Second-order bounds on the C2–C3 spin correlation in phosphinine

Phosphinine, C₅H₅P, is the planar ring P–CH–CH–CH–CH–CH, numbered 1 to 6 in that order. The ring atoms lie on a circle in the yz plane, with z pointing from its centre to P1 and numbers increasing from +z towards +y, and outside bonds are radial. Its bonds, and their symmetric copies, are P1–C2 = 1.74, C2–C3 = 1.40, C3–C4 = 1.40 and C–H = 1.09 Å. Ĥ is the Coulomb Hamiltonian of 6 π electrons (44 more are frozen) in 6 orbitals: π₁² π₂² π₃² of Hartree–Fock (RHF) in cc-pVDZ, and the 3 virtual π combinations closest to the STO-3G space. Its rounded integrals define a finite-basis problem, not the continuum one. Energies are in Eh, with totals counted from E(RHF) = −532.973 Eh. The Fock levels are π₁ −0.491 (23% on C4), π₂ −0.358 (27% each on C2 and C6), π₃ −0.318 (39% on P1), π₄ 0.169 (44% on P1), π₅ 0.222 (27% each on C3 and C5) and π₆ 0.414 (26% on C4). Percentages are uncertified weights of orbitals on atoms and, below, of vectors in excitations i → a of the RHF determinant (only the largest are listed).

ψ is the lowest of 95 ¹A₁ states (in C₂v), and A is the C2–C3 spin correlation, the scalar product of the π spins on the two atoms, averaged over its C₂v images. Operators are projected on these states. Atomic orbitals are the valence STO-3G functions, projected on the active orbitals and Löwdin-orthogonalized. Enclose ⟨A⟩ in ψ with a width quadratic in the error of the trial states φ: the normalized Møller–Plesset wavefunctions through a given order. A sharp floor under the second level may be used. Bounds are rounded outwards. Widths are taken from the printed bounds; other table entries, intermediate steps and diagnostics use unrounded values.

As exceptions, shares of the width and ratios quoted in the text come from the printed numbers. The bound s on the sine of φ's angle to ψ is rounded up.

On the ¹A₁ states, verified factorizations give A₋ = −0.75 ≤ A ≤ A₊ = 0.25. The second ¹A₁ level (42% π₃ → π₄), rounded down, is β = 0.261. A verified Cholesky factorization of Ĥ − β plus a rank-one term proves that only ψ lies below it (this step needs the whole matrix, and is not timed below). Let E and a be the means in φ, r = (Ĥ − E)φ, σ = ‖r‖ and f = (A − a)φ. By Temple and Eckart, the sine of φ's angle to ψ is at most s = σ/√(σ² + (β − E)²).

For x ⊥ φ, subtracting [Ĥ, |x⟩⟨φ| − |φ⟩⟨x|] from A leaves ⟨A⟩ unchanged since ψ is an eigenstate (the hypervirial theorem). In φ, the mean becomes a′ = a − 2⟨r, x⟩ and the spread ρ = ‖f − Kx‖, where K is Ĥ − E projected off φ. Splitting ψ along and across φ then puts ⟨A⟩ between a′ ∓ 2sρ + s²(A∓ − a′ ∓ 2σ‖x‖), and solving Kx ≈ f removes the term linear in s.

Order 4 has E = −0.0630 and σ = 0.01790, so s = 0.01790/√(0.01790² + 0.3240²) ≈ 0.0552. It has a = −0.24952, ‖f‖ = 0.2583 and ⟨r, f⟩ = 0.00198. On f, K has mean 0.58642 and root mean square 0.64140, so the best multiple is x = (0.58642/0.64140²) f = 1.43 f, with ρ = 0.2583×√(1 − (0.58642/0.64140)²) ≈ 0.105. With x minimizing ρ among m vectors f, Kf, …:
m | ms | ρ | ‖x‖ | a′ | 2sρ | lower | upper
0 | – | 0.258 | 0 | −0.24952 | 0.0285 | −0.280 | −0.219
1 | 0.9 | 0.105 | 0.368 | −0.25516 | 0.0115 | −0.269 | −0.242
2 | 3 | 0.0428 | 0.517 | −0.25661 | 0.00472 | −0.263 | −0.250
4 | 5 | 0.00889 | 0.570 | −0.25653 | 0.000981 | −0.2591 | −0.2539
8 | 7 | 0.000380 | 0.575 | −0.25635 | 4.20×10⁻⁵ | −0.2580 | −0.2547
16 | 10 | 7.39×10⁻⁷ | 0.575 | −0.25635 | 8.16×10⁻⁸ | −0.2580 | −0.2547

At m = 8 the bounds are −0.25635 − 4.20×10⁻⁵ − 0.00304×(0.494 + 0.021) and −0.25635 + 4.20×10⁻⁵ + 0.00304×(0.506 + 0.021). The two terms in ρ are then 2.5% of the width, against 93% at m = 0. The last x is 25% π₁ → π₄, 19% π₃ → π₆ and 9.8% π₁ π₂ → π₅ π₆, and its largest contributions to a′ − a are −0.0013 (π₃² → π₄²), −0.0011 (π₁ π₂ → π₅ π₆) and −0.00086 (π₂² → π₅²).

Diagonalization gives −0.256438, from which these errors are counted. Each row uses the first m within 15% of its best width, and the last column divides its width by 0.0797, the distance from RHF's −0.1767 to the uncertified true −0.2564 (A₋ or A₊ marks a bound no better than that):
φ | dimension | σ | s | error of a | of the last a′ | width at m = 0 | m used | lower | upper | relative width
RHF | 1 | 0.213 | 0.632 | 0.080 | −0.0038 | 0.96 | 4 | −0.58 | 0.06 | 8.0
order 1 | 31 | 0.0943 | 0.292 | 0.043 | 0.0012 | 0.38 | 4 | −0.32 | −0.19 | 1.6
order 2 | 89 | 0.0533 | 0.165 | 0.024 | 0.00060 | 0.21 | 8 | −0.271 | −0.240 | 0.39
order 3 | 95 | 0.0312 | 0.0961 | 0.013 | 0.00024 | 0.12 | 8 | −0.262 | −0.251 | 0.14
order 4 | 95 | 0.0179 | 0.0552 | 0.0069 | 8.7×10⁻⁵ | 0.061 | 8 | −0.2580 | −0.2547 | 0.041
order 6 | 95 | 0.00544 | 0.0168 | 0.0018 | 7.9×10⁻⁶ | 0.019 | 8 | −0.25659 | −0.25627 | 0.0040
order 8 | 95 | 0.00142 | 0.00439 | 0.00032 | 3.6×10⁻⁷ | 0.0047 | 16 | −0.256448 | −0.256428 | 0.00025

From order 1 to order 8, s falls 67-fold, the plain width 81-fold and the corrected one 6500-fold. The RHF value, −0.1767318, is first excluded by order 1, and order 8 proves that correlation in this space lowers ⟨A⟩ by 0.079696 to 0.079717. ⟨A⟩ is negative, as order 1 is the first to prove. Since separable states of two orbitals cannot go below −1/4, these two are entangled.